Ground state of 30 particles with the logarithmic repulsion −ln r in a 2D quartic trap

30 identical classical particles move in 2 dimensions, each with the energy U = ρ⁴/4 at distance ρ from the centre. Each of the 435 pairs adds v = −ln r, with r the straight-line distance. Enclose the lowest energy E₀ over all configurations.

Bounds are rounded outwards (lower ones down, upper ones up). Gaps come from the printed bounds.

The tangent in r² at r = 2.81 gives v ≥ −0.53319 − 0.063323r² (rounded outwards). As Σ_pairs r² ≤ 30 Σρ², each particle is left with U − 1.89969ρ² ≥ −3.6089, and E₀ ≥ −341. A regular 30-gon at ρ = 1.95 has the distances 0.408, 0.811, 1.205, 1.586, 1.95, 2.292, 2.61, 2.898, 3.155, 3.377, 3.563, 3.709, 3.815, 3.879, 3.9. Unrounded, they give v = 0.8973, 0.2097, −0.1866, −0.4614, −0.6678, −0.8296, −0.9592, −1.064, −1.149, −1.217, −1.271, −1.311, −1.339, −1.355, −1.361, with U = 3.61475, so E₀ ≤ −233.08.

The best of 600 numerical descents (3 mirror lines), with its particles grouped by ρ, and with distances and energies from the unrounded positions:
particles | ρ | azimuths φ (°) | nearest r | ΣU | Σv within
9 | 1.42 | 20 60 100 140 180 220 260 300 340 | 0.7 to 0.72 | 9.1185 | −22.4818
21 | 2.06 to 2.11 | 0 17 34 51 69 86 103 120 137 154 171 189 206 223 240 257 274 291 309 326 343 | 0.6 to 0.62 | 99.6315 | −186.4923
Pairs between rows add −139.0907. The total, verified and rounded up, gives E₀ ≤ −239.314.

Let K(x, x′) = Σ_m K_m(ρ, ρ′) cos m(φ − φ′). If each K_m is a positive semidefinite form in a few functions of ρ, then Σ_ij K, with i = j included, is a sum of squares. Subtracting it and sharing the one-body terms among the pairs gives E₀ ≥ 435 min [v − 2K(x, x′) + W(x) + W(x′)] with W = [U − K(x, x)]/29. With functions adapted to the trial configuration above, a semidefinite program picks K at sampled positions, and the minimum is then bounded rigorously on small cells, and far out by the growth of U. Its dual, the relaxed optimum, is a pair distribution that no configuration need have. The table gives its (uncertified) particle count and mean ρ in zones cut midway between the rows above. Gaps are relative to 30a|v′(a)| = 30.0, with a = 0.617 the median nearest distance.
functions for m = 0, 1, … | relaxed optimum | lower bound | gap | seconds
3 2 2 1 1 1 | 2.44 at 1.08, 27.56 at 2.02 | −254.1 | 49% | 6.6
5 3 2 2 2 2 1 1 1 | 5.44 at 1.34, 24.56 at 2.02 | −244.00 | 16% | 8.3
6 5 4 4 3 3 3 2 2 1 1 1 1 1 | 7.39 at 1.37, 22.61 at 2.06 | −240.038 | 2.4% | 9.0
8 7 6 6 5 5 5 4 4 3 3 3 3 2 2 1 1 1 1 1 | 9 at 1.42, 21 at 2.09 | −239.474 | 0.53% | 25
11 9 9 8 8 7 7 7 6 6 5 5 5 4 4 4 3 3 2 2 2 2 1 1 1 1 | 9.01 at 1.42, 20.99 at 2.09 | −239.400 | 0.29% | 45

A harmonic costs nothing on a thin ring where its own sum vanishes. On the trial's largest row, the unrounded angles give Σ_ij cos m(φ − φ′) = 0, 0, 0.001, 0, 0, 4×10⁻⁶, 0, 0, 0.25, 0, 0, 0.43, 0, 0 for m = 1 to 14. Most of the best kernel's gap of 0.086 is lost in passing from sampled positions to whole cells.

The number n of particles with ρ < 1.75 is 9 in the trial and 9.01 in the best kernel's relaxed optimum. Once n is fixed, pairs with two, one or no particles there can have separate minima. For n = 9 a new kernel gives 36 × (−0.550532) + 189 × (−0.5503) + 210 × (−0.550193) ≥ −239.367. One more kernel is made for n = 0 to 8 together and one for n = 10 to 30 together (215 s in all), and each n takes the best bound from any kernel, the earlier ones included:
n | E, at least
0 to 6 | −239.182
7 | −239.258
8 | −239.336
9 | −239.367
10 | −239.329
11 | −239.254
12 to 30 | −239.178
Bounds above −239.314 rule out all but n = 8 to 10 for a ground state. In all, −239.367 ≤ E₀ ≤ −239.314, a gap of 0.18% against the tangent's 339%.